Effective mass along ∇x from the ground state's density, in a centred rectangular lattice with plane group cm

In the infinite continuum, H = −∇² + (∇²√ρ)/√ρ has ground state √ρ, where

ρ = 1 − 0.7 C₁ − 0.35 C₂
C₁ = cos x sin y
C₂ = sin 2y

The coordinates are the phases of the reciprocal basis vectors, in which ∇² = ∂x² + 0.5∂y². For small k along ∇x the lowest band is φ|k|². Bound φ = m/m*, which is also a mean-field condensate's superfluid fraction at this density.

Bounds are rounded outwards (lower ones down, upper ones up). Percentages come from the printed numbers.

For periodic u, the state √ρ exp(iκ(x + u)) has energy κ²J, where J = ⟨ρ|∇(x + u)|²⟩ is a mean over the cell. The best u is exact to order κ², so φ = min J. Subdividing the cell proves 0.09 ≤ ρ ≤ 1.91, so φ ≥ 0.09. By Cauchy–Schwarz, any conserved current also gives a lower bound. A uniform one gives φ ≥ 1/⟨1/ρ⟩ ≥ 0.70, and straight streamlines (Leggett) the mean of each line's harmonic mean, φ ≥ 0.84. At fixed x, ρ averages to 1, so no u(x) improves on φ ≤ 1.

Any u has a residual r = ∇·ρ∇(x + u), and correcting it would lower J by exactly ⟨r (−∇·ρ∇)⁻¹ r⟩. Replacing ρ there by its extremes puts the minimum between J − R/0.09 and J − R/1.91, where R = ⟨r (−∇²)⁻¹ r⟩. These five waves are needed, with −∇²f = tf:

wave | t | mean square
f₁ = sin x sin y | 1.5 | 1/4
f₂ = sin x cos y | 1.5 | 1/4
f₃ = sin 2x | 4 | 1/2
f₄ = sin x cos 3y | 5.5 | 1/4
f₅ = sin 2x cos 2y | 6 | 1/4

∇x·∇C₁ = −f₁ and ∇x·∇C₂ = 0. So u = 0 has r = 0.7 f₁ and R = 0.7²×(1/4)/1.5 ≈ 0.08167, giving 0.092 ≤ φ ≤ 0.958, which gains nothing from below. Next vary u in f₁.

−∇·(C₁∇f₁) = (1/2) f₃ − (3/4) f₅
−∇·(C₂∇f₁) = (1/4) f₂ − (5/4) f₄

With coefficient c₁, J = 1 − 0.35 c₁ + 0.375 c₁². Near its minimum, u = 0.47 f₁ has J ≈ 0.9183 and
r = −0.005 f₁ + 0.041125 f₂ + 0.1645 f₃ − 0.205625 f₄ − 0.24675 f₅.
Then R ≈ 0.008127 (its largest parts being 42% from f₃, 31% from f₅ and 24% from f₄), so 0.828 ≤ φ ≤ 0.915. The best u has the symmetry of ∇x·∇ρ, and all such waves up to a cutoff give:

symmetrized waves in u | J ≤ | φ ≥ | φ ≤ | width/(1 − φ) | time
2 with t ≤ 1.5 | 0.919 | 0.831 | 0.914 | 89% | 0.9 ms
5 with t ≤ 5.5 | 0.913 | 0.871 | 0.911 | 43% | 5 ms
11 with t ≤ 12 | 0.9076 | 0.9016 | 0.9073 | 6.1% | 0.5 ms
28 with t ≤ 25.5 | 0.90668 | 0.90613 | 0.90666 | 0.57% | 0.7 ms
63 with t ≤ 61.5 | 0.906576 | 0.906543 | 0.906574 | 0.033% | 1 ms
141 with t ≤ 133.5 | 0.90656832 | 0.90656755 | 0.90656828 | 0.00078% | 6 ms

So 1.10306087 ≤ m*/m ≤ 1.10306177. Second order in ρ − 1 gives 1 − 0.08167, which is provably too high, by about 13% of 1 − φ. Along ∇y, φ lies in [0.8795, 0.8796], so that direction is heavier.

Changing the modulation gives:

ρ | second order | certified φ
1 − 0.35 C₁ − 0.175 C₂ | 0.9796 | [0.9790, 0.9791]
1 − 0.35 C₂ | 1 | 1
1 − 0.7 C₁ | 0.9183 | [0.9111, 0.9112]